Blume–Capel model on the quartz net, with J₁, J₂ and D

The infinite quartz net has sites (1,0,0), (0,1,1), (1,1,2), repeated with periods (2,0,0), (0,2,0) and (0,0,3), with metric R² = 2x² + 2xy + 2y² + z². Each site has a spin S = 0 or ±1, and H = Σ J SᵢSⱼ + Σ D Sᵢ², counting each pair once, with couplings labelled by symmetry class.

class | R² | example | pairs per site
1 | 3 | (1,0,0) to (0,1,1) | 2
2 | 6 | (1,0,0) to (1,1,2) | 2

Bound the ground-state energy per site, E₀, for (J₁, J₂, D) = (−5, 2, 7), (2, 1, 2) and (−3, 2, −1).

With spatial averages Q = ⟨S²⟩ and C = ⟨SᵢSⱼ⟩, the energy per site is E = 2J₁C₁ + 2J₂C₂ + DQ. An inequality that holds in every state of a small cluster can be averaged over all the cluster's symmetry images. That makes it a linear constraint on these moments in any configuration, periodic or not. Below, a, b, c, … are the values on a cluster's sites, in order, and brackets give the classes of their pairs. Each step adds a constraint that the last optimum violates, and minimizes E again. The steps were picked from a wider search, with the final certificate known.

For (−5, 2, 7), E = 7Q − 10C₁ + 4C₂. Term by term, E ≥ −14 at the moments (Q, C₁, C₂) = (0, 1, −1).
On the pair a (1,0,0), b (0,1,1) [in class 1], the integer N = b−a has ⟨N⟩ = 0 and ⟨N²⟩ = 2Q − 2C₁, so N(N−1) ≥ 0 gives L₁ = Q − C₁ ≥ 0. It was −1 at the last optimum; now linear programming gives E ≥ −7 at (1, 1, −1).
On the right triangle a (1,0,0), b (0,1,1), c (1,1,2) [ab, bc in class 1; ac in 2], (2b−a−c)(2b−a−c−1) ≥ 0 gives L₂ = 3Q − 4C₁ + C₂ ≥ 0. It was −2; now E ≥ −2 at (1, 1/2, −1).
On the sites of L₂, a² + 2b² + c² − 3ab + 2ac − 3bc ≥ 0 in all 3³ states, so L₃ = 2Q − 3C₁ + C₂ ≥ 0. It was −1/2; now E ≥ −2/3 at (0, −1/3, −1).
On (1,0,0), (1,1,2) [in class 2], a² + b² + 2ab ≥ 0 in all 3² states, so L₄ = Q + C₂ ≥ 0. It was −1; now E ≥ −1/3 at (1, 1/3, −1).
On the sites of L₂, a² + c² − ab + 2ac − bc ≥ 0 in all 3³ states, so L₅ = Q − C₁ + C₂ ≥ 0. It was −1/3; now E ≥ 0 at (0, 0, 0).
The certificate is E = 3L₃ + L₅, in which no term is negative. From above, a search of periodic cells suggests S = −1 where z ≡ 0, 5 mod 6; S = +1 for 2, 3; otherwise S = 0 (6-site cell). Per cell SᵢSⱼ sums to 4 over 12 and −4 over 12 pairs, and the moments are (2/3, 1/3, −1/3), so E₀ = 0.
Relative to the ordering energy (a uniformly random configuration’s energy minus this one’s), 14/3, the gap went 300%, 150%, 43%, 14%, 7.1%, 0, and dropping one constraint reopens it to 21% (L₃) or 7.1% (L₅). The simpler choice of S = −1 everywhere has moments (1, 1, 1), so the certificate's nonzero term is L₅ = 1, and it lies 1 above the lower bound.

For (2, 1, 2), E = 2Q + 4C₁ + 2C₂. With L₁ to L₅, E ≥ −4 at (0, −1, 0).
On the sites of L₂, a² + 2b² + c² + 3ab + 2ac + 3bc ≥ 0 in all 3³ states, so L₆ = 2Q + 3C₁ + C₂ ≥ 0. It was −3; now E ≥ −4/3 at (1, −1/3, −1).
On the sites of L₂, ab + ac + bc ≥ −1 in all 3³ states, so L₇ = 1 + 2C₁ + C₂ ≥ 0. It was −2/3; now E ≥ −4/5 at (3/5, −1/5, −3/5).
On the sites of L₂, a² + c² + ab + 2ac + bc ≥ 0 in all 3³ states, so L₈ = Q + C₁ + C₂ ≥ 0. It was −1/5; now E ≥ −2/3 at (2/3, −1/3, −1/3).
The certificate is E + 2/3 = (2/3)L₆ + (2/3)L₇ + (2/3)L₈. Take S = −1 where z ≡ 1 mod 3; S = +1 for 0; otherwise S = 0 (3-site cell). Per cell SᵢSⱼ sums to −2 over 6 and −2 over 6 pairs, which matches the optimum, so E₀ = −2/3.
Relative to the ordering energy, 4/3 + 2/3 = 2, the gap went 167%, 33%, 6.7%, 0, and dropping one constraint reopens it to 67% (L₆), 17% (L₇) or 6.7% (L₈). For general couplings the multipliers are (2J₁ − 4J₂ + D)/3 on L₆, (2J₁ + 2J₂ − 2D)/3 on L₇ and (8J₂ + D − 4J₁)/3 on L₈. Varying J₂ alone, the proof holds for 3/4 ≤ J₂ ≤ 3/2. Below 3/4 the structure is beaten by S = −1 where z ≡ 0 mod 2; otherwise S = +1 (6-site cell), with moments (1, −1, 1). Above 3/2 it is beaten by S = −1 where z ≡ 0, 1 mod 4; otherwise S = +1 (12-site cell), with moments (1, 0, −1).

For (−3, 2, −1), E = −Q − 6C₁ + 4C₂. With L₁ to L₈, E ≥ −6 at (1, 1/2, −1/2).
On the sites of L₂, −ab + ac − bc ≥ −1 in all 3³ states, so L₉ = 1 − 2C₁ + C₂ ≥ 0. It was −1/2; now E ≥ −5 at (1, 0, −1).
The certificate is E + 5 = 3L₉ + (1 − Q) + (1 + C₂). Take S = −1 where z ≡ 0, 1 mod 4; otherwise S = +1 (12-site cell). Per cell SᵢSⱼ sums to 0 over 24 and −24 over 24 pairs, which matches the optimum, so E₀ = −5.
Relative to the ordering energy, −2/3 + 5 = 13/3, the gap went 23%, 0, and dropping one constraint reopens it to 23% (L₉). As C₁ = −(1/2)L₉ + (1/2)(1 + C₂), any configuration within ε of E₀ has −(1/6)ε ≤ C₁ ≤ (1/2)ε.

The searches whose results were kept took 0.3 s.